The best order of 5 unequal ions in a quartic well

5 classical particles move on the x axis: 2 of kind A (charge q = 2, trap energy 0.5x⁴), 1 of kind B (charge q = 4, trap energy x⁴), 1 of kind C (charge q = 6, trap energy 1.5x⁴) and 1 of kind D (charge q = 9, trap energy 2.25x⁴). A pair at distance r adds qq′/r. Find the order in the ground state, and enclose its energy E₀.

Bounds, including the cost of other orders, are rounded outwards (lower ones down, upper ones up), and the closest rival's energy down and its slack up. Percentages come from the printed bounds.

In a fixed order each pair energy is convex in x′ − x, so it lies above its tangent at trial positions, a constant force qq′/r². The particles then decouple. With G the net force on one from the others, minimizing qx⁴/4 − Gx gives E ≥ E_trial − Σ [qx⁴/4 − Gx + ¾(G⁴/q)^(1/3)] for that whole order. Take ACBAD at −2.181, −1.334, −0.269, 0.524, 1.57. For each later particle, a row gives the distance, the pair energy and the force on that particle.
A₁ | 0.847, 14.1677, 16.727 | 1.912, 4.1841, 2.188 | 2.705, 1.4787, 0.547 | 3.751, 4.7987, 1.279
C₂ | 1.065, 22.5352, 21.16 | 1.858, 6.4586, 3.476 | 2.904, 18.595, 6.403
B₃ | 0.793, 10.0883, 12.722 | 1.839, 19.5759, 10.645
A₄ | 1.046, 17.2084, 16.452
particle | G | qx³ | slack
A₁ | −20.741 | −20.749 | 1.1×10⁻⁶
C₂ | −14.312 | −14.244 | 7.3×10⁻⁵
B₃ | −0.019 | −0.078 | 0.0025
A₄ | 0.293 | 0.288 | 8.3×10⁻⁶
D₅ | 34.779 | 34.829 | 1.9×10⁻⁵
The rows' pair energies sum to 24.6292 + 47.5888 + 29.6642 + 17.2084, and the trap adds 29.7769. The minimum for ACBAD is therefore in [148.8648, 148.8676].

trial for ACBAD | lower | upper | gap/E₀
equal spacing 0.9 from −2.1, matched to the equilibrium | 116 | 151 | 24%
equilibrium rounded to 0.1 | 143.9 | 149.2 | 3.6%
equilibrium rounded to 0.01 | 148.790 | 148.870 | 0.054%
equilibrium rounded to 0.001 | 148.8648 | 148.8676 | 0.0019%

The closest rival, ACABD, taken at −2.18, −1.33, −0.46, 0.32, 1.57, has the unbalanced forces 0.199, −0.366, −0.116, 0.074, 0.28, so it can't go below its energy less its slack, 149.015 − 0.011 = 149.004. Certifying all 30 orders (up to reflection) at their equilibria, in interval arithmetic, took 0.04 s. The table has the lowest 14 and the highest two.
rank | order | spacings | E, at least
1 | ACBAD | 0.85, 1.07, 0.79, 1.05 | 148.8674
2 | ACABD | 0.85, 0.87, 0.78, 1.25 | 149.014
3 | CBAAD | 1.01, 0.75, 0.60, 1.01 | 149.046
4 | CABAD | 0.83, 0.74, 0.77, 1.03 | 149.201
5 | BCAAD | 1.01, 0.89, 0.61, 1.03 | 149.210
6 | ADABC | 1.01, 1.09, 0.80, 1.04 | 149.285
7 | CAABD | 0.82, 0.57, 0.75, 1.23 | 149.558
8 | ACBDA | 0.86, 1.11, 1.34, 1.02 | 149.586
9 | ADACB | 1.01, 1.11, 0.95, 1.03 | 149.632
10 | ADBAC | 1.01, 1.30, 0.77, 0.85 | 149.736
11 | ABCAD | 0.72, 1.03, 0.94, 1.07 | 149.825
12 | BACAD | 0.70, 0.84, 0.93, 1.06 | 150.14
13 | AACBD | 0.56, 0.81, 1.13, 1.28 | 150.21
14 | ABACD | 0.72, 0.72, 0.90, 1.43 | 150.68
29 | BAADC | 0.70, 0.57, 1.07, 1.38 | 152.94
30 | AABDC | 0.56, 0.70, 1.31, 1.39 | 153.20
The first equilibrium's energy is at most 148.8675. So 148.8674 ≤ E₀ ≤ 148.8675, and the ground state is ACBAD. Any inequivalent order costs at least 0.14 more, about 0.094% of E₀.